Conditions for an energy difference from 2-RDM bounds: 7 electrons in 6 orbitals of V(O)H₂ with its V–H3 and V–H4 bonds stretched to 3.45 Å

V(O)H₂, trigonal planar at the metal, with its V–H3 and V–H4 bonds stretched from 1.68 to 3.45 Å. It lies in the yz plane. Bond lengths in Å: V–O 1.61. We keep 7 electrons in 6 localized ROHF/def2-SVP orbitals of the doublet, and freeze the other 26. Filled in the mean field: 1 = dx²−y²(V), 2 = πy(V–O), 3 = σ(H3–V–H4). Half filled: 4 = s(H3) − s(H4). Empty: 5 = s(V), 6 = πy*(V–O).

H = Σ h_pq E_pq + ½ Σ (pq|rs)(E_pq E_rs − δ_qr E_ps), where E_pq = a_p†a_q + b_p†b_q, and a and b annihilate up and down electrons. Our bounds are for this finite model, defined by these rounded integrals, with h_pq = h_qp, (pq|rs) = (qp|rs) = (rs|pq) and all others zero. Repulsion integrals under 2 were replaced by their mean field. All energies are in millihartree.
h11 = −2495, h22 = −2252, h33 = −1416, h44 = −1343, h55 = −1627, h66 = −2359, h13 = 1, h15 = 35, h24 = 10, h26 = −152, h35 = −133, h46 = 68
(11|11) = 741, (11|22) = 345, (11|33) = 189, (11|44) = 160, (11|55) = 311, (11|66) = 615, (22|22) = 634, (22|33) = 144, (22|44) = 128, (22|55) = 236, (22|66) = 423, (33|33) = 257, (33|44) = 279, (33|55) = 205, (33|66) = 184, (44|44) = 313, (44|55) = 201, (44|66) = 158, (55|55) = 237, (55|66) = 296, (66|66) = 619
(12|12) = 4, (13|13) = 2, (15|15) = 10, (16|16) = 24, (25|25) = 5, (26|26) = 103, (34|34) = 177, (35|35) = 46, (36|36) = 3, (45|45) = 52, (46|46) = 3, (56|56) = 6
(11|13) = 7, (11|15) = −14, (11|24) = −5, (11|26) = 116, (11|35) = 64, (11|46) = −26, (22|15) = −7, (22|26) = −118, (22|35) = 36, (22|46) = −11, (33|13) = −2, (33|15) = −2, (33|26) = 17, (33|35) = −43, (33|46) = 7, (44|13) = −3, (44|15) = −2, (44|26) = 13, (44|35) = −67, (44|46) = 13, (55|15) = −3, (55|26) = 27, (55|35) = 10, (55|46) = −5, (66|13) = 4, (66|15) = −16, (66|24) = −5, (66|26) = 74, (66|35) = 57, (66|46) = −25
(12|16) = 9, (12|25) = −2, (13|15) = 3, (13|35) = 2, (14|34) = −4, (15|26) = −5, (16|34) = 2, (24|26) = −2, (25|34) = 4, (25|56) = 2, (26|35) = 10, (26|46) = −6, (34|36) = 10, (34|45) = −90, (34|56) = −14, (35|46) = −11, (36|45) = −8, (45|56) = 6

Let Δ be the energy of the lowest singlet with 8 electrons less that of the lowest doublet with 7, which is the energy of attaching an electron within these orbitals. The difference of two lower bounds only estimates Δ. A rigorous window takes each lower bound against the other state's upper bound, so its width is the sum of the two gaps. Which conditions narrow it? The variational 2-RDM (two-electron reduced density matrix) lower bound, or bootstrap, is a semidefinite program. Its unknowns are the one- and two-body moments (expectation values), and it minimizes ⟨H⟩ under conditions that the true state meets. The moments that it finds, the minimizer, need not be those of any state. They can be taken real, and averaged over spin rotations and the changes of orbitals' signs that leave H unchanged. For an open shell, averaging over rotations makes the program smaller but the bound weaker. We start with the sum rules ⟨N⟩ = 7, ⟨E_pq N⟩ = 7⟨E_pq⟩ and ⟨S²⟩ = ¾ for the doublet, or ⟨N⟩ = 8, ⟨E_pq N⟩ = 8⟨E_pq⟩ and ⟨S²⟩ = 0 for the singlet, and with ⟨O†O⟩ ≥ 0 for every O that removes two electrons (the P condition), adds two (Q) or moves one (G). At each step we try further conditions, going on to larger ones, up to a limit, if none gains much. We shortlist them by their results, and from that list keep for both states the cheapest that narrows the window at least half as much as the best. Where a cost differs between the states we give the larger.

For orbital 1, say, n1 = E11, m1 = 2 − n1, q1 = n1 − 1, S1 is its spin, and z1, s1 and d1 project on zero, single and double occupation. Numbers are computed in floating point unless they are called proved. Proved bounds are rounded outwards. Unproved energies and gains can be off by 1 in their last digit, as we round them so that they add up. Working uses the printed numbers, an expectation value given without working uses the unrounded moments, and a 0 may be a small number rounded.

The upper bounds come from trial states. Their main configurations are given as the number of electrons in each orbital, with their weights rounded down.
With 7 electrons, the lowest doublet eigenvector is at −8457.288, with 222100 72.2%, 221110 19.7%, 220120 5.4%, 202102 0.89%, 022102 0.66%, 212101 0.21%.
With 8 electrons, the lowest singlet eigenvector is at −8494.705, with 222200 82.6%, 221210 9.0%, 222020 4.8%, 222101 0.89%, 022202 0.83%, 202202 0.68%.
They put Δ at −37.417.

Step 1. P, Q and G leave gaps of 9.942 and 3.241. So the difference of the two lower bounds has an error of +6.701, and the window on Δ has width 13.183.

We look at the doublet. We show a few of the moments, rounded, in units of 10⁻⁴. We mostly pick ones that differ a lot from the trial state's, or that a test below depends on.
moment | meaning | trial state | minimizer
d5 | s(V) doubly occupied | 557 | 1057
m1 | holes in dx²−y²(V) | 200 | 1127
m1m2 | holes in dx²−y²(V) times holes in πy(V–O) | 5 | 698
m1n5 | holes in dx²−y²(V) times electrons in s(V) | 78 | 1323
S4·S5 | spin correlation of orbital 4 and s(V) | −1511 | −1491
E21² | a pair from dx²−y²(V) to πy(V–O) | 206 | 346
E62² | a pair from πy(V–O) to πy*(V–O) | −2108 | −2961
Against the trial state, the minimizer changes the terms of H that move no electrons by +14.71. Among the others, it saves most on moving a pair from πy(V–O) to πy*(V–O) (−8.79), then an electron from πy(V–O) to πy*(V–O) (−4.90), then a pair from orbital 4 to s(V) (−4.54).

To find the numbered tests, we scan thousands of simple inequalities at the minimizer, and pick a few that it breaks, favouring short ones with a large estimated gain.

(1) An orbital that is empty or doubly occupied acts as a spin ½ (Anderson's pseudospin), which adding a pair flips. W = ¼[(n1 − 1)(n2 − 1) + (E12² + E21²)] is a product of the pseudospins of dx²−y²(V) and πy(V–O). It is ¼ or −¾ if neither is singly occupied, and otherwise 0. So W ≤ ¼(1 − s1).
⟨¼(1 − s1) − W⟩ = ⟨¼ m2 + ½ z1 − ¼ m1m2 − ½ E21²⟩ = ¼(597) + ½(135) − ¼(698) − ½(346) ≈ −131, which is impossible. The trial state gives 8.7.

(2) The spin of orbital 4 can couple to s(V) only while that holds one electron, and S4·S5 is −¾ in a singlet and ¼ in a triplet. So S4·S5 ≥ −¾ s5.
⟨¾ s5 + S4·S5⟩ = ¾(1167) + (−1491) ≈ −616, which is impossible. The trial state gives 14.8.

We look at the singlet.
moment | meaning | trial state | minimizer
m1n5 | holes in dx²−y²(V) times electrons in s(V) | 76 | 777
m1n6 | holes in dx²−y²(V) times electrons in πy*(V–O) | 427 | 798
m2n6 | holes in πy(V–O) times electrons in πy*(V–O) | 329 | 504
n5n6 | electrons in s(V) times electrons in πy*(V–O) | 128 | 938
E62² | a pair from πy(V–O) to πy*(V–O) | −1683 | −2060
Against the trial state, the minimizer changes the terms of H that move no electrons by +2.92. Among the others, it saves most on moving a pair from πy(V–O) to πy*(V–O) (−3.89), then an electron from orbital 4 to πy*(V–O) (−1.21).

(3) An odd number of electrons in dx²−y²(V) and πy(V–O) leaves a net spin. With Y = m1 + m2 − 2 n6 + 1 and T = S1 + S2, Y + 2Tz is odd, so its square is at least 1, and averaging over rotations gives 3Y² + 4T² ≥ 3.
⟨Y²⟩ = ⟨1 + 3 m1 + 3 m2 + 2 z1 + 2 z2 + 8 d6 + 2 m1m2 − 4 m1n6 − 4 m2n6⟩ = 10000 + 3(429) + 3(262) + 2(126) + 2(117) + 8(218) + 2(230) − 4(798) − 4(504) = 9555
⟨T²⟩ = ⟨¾ s1 + ¾ s2 + 2 S1·S2⟩ = ¾(177) + ¾(27) + 2(−10) = 133
⟨3Y² + 4T² − 3⟩ = 3(9555) + 4(133) − 30000 = −803, which is impossible. The trial state gives 204. Mixing in 803/1007 ≈ 80% of the trial state would repair it, so alone it can close at most that much of the gap.

Erdahl's T1 condition is ⟨O†O + OO†⟩ ≥ 0 for any sum O of products of three annihilators. The three-body terms cancel. T2 is like T1, but for products of a creator followed by two annihilators. Braces limit O to some orbitals. Three sets in braces give the orbitals for each of O's three factors. Doublet or quartet limits O to that spin. We can ask that a few orbitals have a positive reduced density matrix, with only the electron numbers and spins that the other orbitals can complete. Its higher moments are new unknowns, shared with any other condition on those orbitals.
A condition's cost is its number of Lagrange multipliers: one for an equation or inequality, and r(r + 1)/2 for each spin block with r rows, which makes 2034 for P, Q and G. Its gain is the rise in the bound when we add it and solve again.
To search for good orbitals for a type of condition, we estimate the gains of many choices for one state, solve with up to three of the most promising, and list the best for that state. Other candidates may just take the orbitals of a numbered test. In all we solve with 16 conditions, and list 9.
condition | cost | doublet's gain | singlet's gain | error | width
(2) alone | 1 | 1.001 | 0.000 | +5.700 | 12.182
(3) alone | 1 | 0.000 | 0.118 | +6.819 | 13.065
density matrix of {4,5} | 15 | 1.027 | 0.000 | +5.674 | 12.156
density matrix of {1,2} | 15 | 1.388 | 0.254 | +5.567 | 11.541
T1 on {1,2,6} | 37 | 1.666 | 0.659 | +5.694 | 10.858
T1 on {3,4}{3,5}{2,4,5} | 130 | 1.615 | 0.000 | +5.086 | 11.568
quartet T2 on {3,4,5}†{3,5,6}{4,5,6} | 171 | 1.596 | 0.073 | +5.178 | 11.514
T1 on {1,2,5,6} | 220 | 1.993 | 0.750 | +5.458 | 10.440
T2 on {3,5}†{3,5}{2,4,6} | 378 | 1.780 | 0.041 | +4.962 | 11.362
We keep the density matrix of {1,2}, and the gaps become 8.554 and 2.987.

Step 2. The doublet has the larger gap.
moment | meaning | trial state | minimizer
d5 | s(V) doubly occupied | 557 | 1017
m1 | holes in dx²−y²(V) | 200 | 1068
z2 | πy(V–O) empty | 115 | 215
m1n5 | holes in dx²−y²(V) times electrons in s(V) | 78 | 1409
E62² | a pair from πy(V–O) to πy*(V–O) | −2108 | −2721

The negative eigenvalues of the whole T1 matrix, over spin orbitals, add up to −5993 in those units, with most weight on products of the orbitals 345 (24%), 146 (5%), 135 (4%) and 246 (4%). Those of T2 add up to −26447, led by 5†45 (10%), 5†35 (7%), 4†35 (4%) and 3†34 (4%).

(4) Let T = S2 + S4 + S5, the spin of πy(V–O), orbital 4 and s(V), and X = s4 − s2 − s5. If just 4 is singly occupied, X = 1 and a spin is left over, so T² ≥ ¾. Otherwise X ≤ 0. So T² ≥ ¾X.
⟨T² − ¾X⟩ = ⟨(3/2) s2 + (3/2) s5 + 2 S2·S4 + 2 S2·S5 + 2 S4·S5⟩ = (3/2)(111) + (3/2)(1116) + 2(46) + 2(3) + 2(−1478) = −1017.5, which is impossible. The trial state gives 76.

(5) W = 3 S4·S5 + 2 S3·S5 vanishes unless s(V) has an unpaired electron. If only orbital 4 has one too, W ≥ −9/4, and if only 3 has, W ≥ −3/2. If both have, W is 5/4 in the quartet and −5/4 ± ½√7 in the doublets. So, rounding down, W ≥ −(21/8) s5.
⟨(21/8) s5 + 3 S4·S5 + 2 S3·S5⟩ = (21/8)(1116) + 3(−1478) + 2(−277) = −2058.5, which is impossible. The trial state gives 694. So alone it can close at most 2058.5/2752.5 ≈ 75% of the gap.

We solve with 17 conditions, and list 9.
condition | cost | doublet's gain | singlet's gain | error | width
(4) alone | 1 | 0.634 | 0.000 | +4.933 | 10.907
(5) alone | 1 | 0.919 | 0.000 | +4.648 | 10.622
quartet T2 on {3,4,5} | 45 | 1.524 | 0.000 | +4.043 | 10.017
(4) for every choice of orbitals | 60 | 0.639 | 0.000 | +4.928 | 10.902
density matrix of {1,2,6} | 104 | 2.587 | 1.170 | +4.150 | 7.784
density matrix of {3,4,5} | 104 | 2.059 | 0.001 | +3.509 | 9.481
T1 on {5}{2,4,5}{3,4,5,6} | 135 | 1.403 | 0.000 | +4.164 | 10.138
T2 on {2,6}†{1,5}{2,6} | 172 | 0.540 | 0.459 | +5.486 | 10.542
T1 on {3,4,5,6} | 220 | 1.840 | 0.003 | +3.730 | 9.698
We keep the density matrix of {1,2,6}, and the gaps become 5.967 and 1.817.

Step 3. The doublet has the larger gap.
moment | meaning | trial state | minimizer
d5 | s(V) doubly occupied | 557 | 939
m1 | holes in dx²−y²(V) | 200 | 764
n5 | electrons in s(V) | 3147 | 3005
n6 | electrons in πy*(V–O) | 466 | 1009
E62 | an electron from πy(V–O) to πy*(V–O) | 554 | 651

(6) W = 2 S4·S5 − S1·S5 vanishes unless s(V) has an unpaired electron. If only orbital 4 has one too, W ≥ −3/2, and if only 1 has, W ≥ −¼. If both have, W is ¼ in the quartet and −¼ ± ½√7 in the doublets. So, rounding down, W ≥ −(13/8) s5.
⟨(13/8) s5 + 2 S4·S5 − S1·S5⟩ = (13/8)(1127) + 2(−1468) − 107 ≈ −1212, which is impossible. The trial state gives 286. So alone it can close at most 1212/1498 ≈ 81% of the gap.

(7) An odd number of electrons in πy(V–O) and orbital 4 leaves a net spin. With Y = m2 + q4 and T = S2 − S4 − 2 S5, Y + 2Tz is odd, so 3Y² + 4T² ≥ 3.
⟨Y²⟩ = ⟨1 + m2 + 2 z2 − s4 + 2 m2q4⟩ = 10000 + 385 + 2(141) − 9740 + 2(20) = 967
⟨T²⟩ = ⟨¾ s2 + ¾ s4 + 3 s5 − 2 S2·S4 − 4 S2·S5 + 4 S4·S5⟩ = ¾(102) + ¾(9740) + 3(1127) − 2(34) − 4(−6) + 4(−1468) = 4846.5
⟨3Y² + 4T² − 3⟩ = 3(967) + 4(4846.5) − 30000 = −7713, which is impossible. The trial state gives 1828. So alone it can close at most 7713/9541 ≈ 81% of the gap.

We solve with 13 conditions, and list 8.
condition | cost | doublet's gain | singlet's gain | error | width
(6) alone | 1 | 0.794 | 0.000 | +3.356 | 6.990
(7) alone | 1 | 0.415 | 0.000 | +3.735 | 7.369
density matrix of {3,4,5} | 104 | 1.616 | 0.005 | +2.539 | 6.163
quartet T2 on {3,5}†{3,5}{2,4,5,6} | 105 | 1.465 | 0.012 | +2.697 | 6.307
(6) for every choice of orbitals | 120 | 0.834 | 0.000 | +3.316 | 6.950
T1 on {3,4,5,6} | 220 | 2.166 | 0.055 | +2.039 | 5.563
quartet T2 on {1,3,4,5}†{1,5,6}{4,5,6} | 300 | 1.175 | 0.300 | +3.275 | 6.309
T2 on {3,5}†{3,5}{2,4,6} | 378 | 1.500 | 0.049 | +2.699 | 6.235
We keep the density matrix of {3,4,5}, and the gaps become 4.351 and 1.812.

Step 4. The doublet has the larger gap.
moment | meaning | trial state | minimizer
d6 | πy*(V–O) doubly occupied | 209 | 300
m1 | holes in dx²−y²(V) | 200 | 554
S4·S6 | spin correlation of orbital 4 and πy*(V–O) | 0 | −278
E62 | an electron from πy(V–O) to πy*(V–O) | 554 | 629
E64 | an electron from orbital 4 to πy*(V–O) | 172 | −432

(8) W = S4·S6 − S5·S6 vanishes unless πy*(V–O) has an unpaired electron. If only orbital 4 has one too, W ≥ −¾, and if only 5 has, W ≥ −¼. If both have, W is 0 in the quartet and ±½√3 in the doublets. So, rounding down, W ≥ −⅞ s6.
⟨⅞ s6 + S4·S6 − S5·S6⟩ = ⅞(208) + (−278) − 80 = −176, which is impossible. The trial state gives 46. So alone it can close at most 176/222 ≈ 79% of the gap.

(9) The spin of πy*(V–O) can't pair fully with πy(V–O) and orbital 4 at once. They have spin j ≤ 1, and its product with a spin ½ is at least −(j + 1)/2. So S6·(S2 + S4) ≥ −s6.
⟨s6 + S2·S6 + S4·S6⟩ = 208 + (−46) + (−278) = −116, which is impossible. The trial state gives 25.5.

We solve with 23 conditions, and list 9.
condition | cost | doublet's gain | singlet's gain | error | width
(8) alone | 1 | 0.048 | 0.000 | +2.491 | 6.115
density matrix of {2,4,6} | 104 | 0.204 | 0.087 | +2.422 | 5.872
density matrix of {4,5,6} | 104 | 0.631 | 0.234 | +2.142 | 5.298
T1 on {3,4,5,6} | 220 | 0.671 | 0.050 | +1.918 | 5.442
quartet T2 on {2,4,5,6} | 300 | 0.623 | 0.086 | +2.002 | 5.454
T1 on {3,4}{2,3,5}{2,3,4,6} | 423 | 1.067 | 0.038 | +1.510 | 5.058
quartet T2 on {2,4,5,6}†{2,4,5,6}{3,4,5,6} | 820 | 0.822 | 0.175 | +1.892 | 5.166
density matrix of {3,4,5,6} | 846 | 1.899 | 0.726 | +1.366 | 3.538
T1 on {2,3,4,5,6} | 875 | 1.330 | 0.081 | +1.290 | 4.752
We keep the density matrix of {3,4,5,6}, and the gaps become 2.452 and 1.086.

Step 5. The doublet has the larger gap.
moment | meaning | trial state | minimizer
m1 | holes in dx²−y²(V) | 200 | 415
S2·S4 | spin correlation of πy(V–O) and orbital 4 | 0 | 40
S4·S6 | spin correlation of orbital 4 and πy*(V–O) | 0 | −61
E62 | an electron from πy(V–O) to πy*(V–O) | 554 | 610
E42m3 | an electron from πy(V–O) to orbital 4, times holes in σ(H3–V–H4) | 47 | 465

T2′ extends T2 by letting each of its two squares add its own single annihilators, on any of the same orbitals, to O.
(10) This tests the amplitude for moving an electron from πy(V–O) to orbital 4 with the T2′ operators u = a2E24, v = m2a4 and w = m3a2, writing (u,v) for ⟨u†v + vu†⟩.
(u,u) = ⟨m2 − z2 − 2 S2·S4⟩ = 349 − 135 − 2(40) = 134
(v,v) = ⟨m2 + 2 z2⟩ = 349 + 2(135) = 619
(w,w) = ⟨m3 + 2 z3⟩ = 3178 + 2(580) = 4338
(u,v) = ⟨½ m2 + z2⟩ = ½(349) + 135 = 309.5
(u,w) = ⟨E42m3⟩ = 465
(v,w) = ⟨½ E42m3⟩ = ½(465) = 232.5
For O = 11u − 5v − w, (O,O) = 121(134) + 25(619) + 4338 − 110(309.5) − 22(465) + 10(232.5) = −5923, which is impossible. The trial state gives 6392.

We solve with 16 conditions, and list 9.
condition | cost | doublet's gain | singlet's gain | error | width
(10) with any coefficients | 6 | 0.010 | 0.000 | +1.356 | 3.528
T2 on {1,2,5}†{4,5}{1,2,4,5} | 786 | 0.056 | 0.002 | +1.312 | 3.480
quartet T2 on {1,2,5,6}†{1,4,5,6}{2,4,5,6} | 820 | 0.238 | 0.055 | +1.183 | 3.245
density matrix of {2,4,5,6} | 846 | 0.660 | 0.206 | +0.912 | 2.672
T1 on {1,2,3,4,5} | 875 | 0.379 | 0.000 | +0.987 | 3.159
T1 on {1,6}{1,2,4}{2,3,4,5,6} | 925 | 0.165 | 0.080 | +1.281 | 3.293
density matrices of {1,2,4,6} and {2,4,5,6} | 1692 | 0.867 | 0.453 | +0.952 | 2.218
T2 on {1,2,3,4,5,6}†{2,4}{3,4,5} | 2676 | 0.164 | 0.044 | +1.246 | 3.330
all of T1 | 2695 | 1.059 | 0.234 | +0.541 | 2.245
We keep the density matrix of {2,4,5,6}, and the gaps become 1.792 and 0.880.

Step 6. The doublet has the larger gap.
moment | meaning | trial state | minimizer
m1 | holes in dx²−y²(V) | 200 | 394
n6 | electrons in πy*(V–O) | 466 | 639
m1n5 | holes in dx²−y²(V) times electrons in s(V) | 78 | 386
E62 | an electron from πy(V–O) to πy*(V–O) | 554 | 592
E62E53 | electrons from πy(V–O) to πy*(V–O) and from σ(H3–V–H4) to s(V) | −262 | −734

We solve with 16 conditions, and list 9.
condition | cost | doublet's gain | singlet's gain | error | width
T1 on {1,3,4,5} | 220 | 0.148 | 0.000 | +0.764 | 2.524
T1 on {1,3,5}{1,3,5}{4,5,6} | 328 | 0.228 | 0.015 | +0.699 | 2.429
density matrices of {1,2,3}, {1,2,4}, {1,3,5} and {1,3,6} | 416 | 0.239 | 0.144 | +0.817 | 2.289
T2 on {1,3,5}†{2,6}{1,3,5} | 837 | 0.028 | 0.084 | +0.968 | 2.560
quartet T2 on {1,2,3,5,6} | 1275 | 0.066 | 0.153 | +0.999 | 2.453
quartet T2 on {1,2,3,6}†{1,3,4,5,6}{2,3,4,5,6} | 1830 | 0.119 | 0.151 | +0.944 | 2.402
all of T1 | 2695 | 0.656 | 0.180 | +0.436 | 1.836
quartet T2 | 4095 | 0.213 | 0.351 | +1.050 | 2.108
T2′ on {1,2,5}†{1,3,5,6}{1,2,4,5,6} | 6468 | 0.304 | 0.122 | +0.730 | 2.246
We keep all of T1, and the gaps become 1.136 and 0.700.

For comparison, P, Q and G would leave 3.709 and 1.754 with all of T1 at a cost of 2695, or 0.315 and 0.067 with all of T2′ at a cost of 30201.

For the member of the multiplet with Sz = S, which S₊ annihilates, instead of the average over rotations, P, Q and G alone would cost 5772 and leave an energy gap of 6.711 for the doublet.

For the conditions that we kept, the Lagrange multipliers write H as a constant plus terms with nonnegative expectation values (a sum-of-squares certificate, too long to print). Rounding them and the trial states, checking in exact arithmetic and rounding the result outwards proves −8458.424 ≤ E(doublet) ≤ −8457.287 and −8495.406 ≤ E(singlet) ≤ −8494.705.
So −38.119 ≤ Δ ≤ −36.281.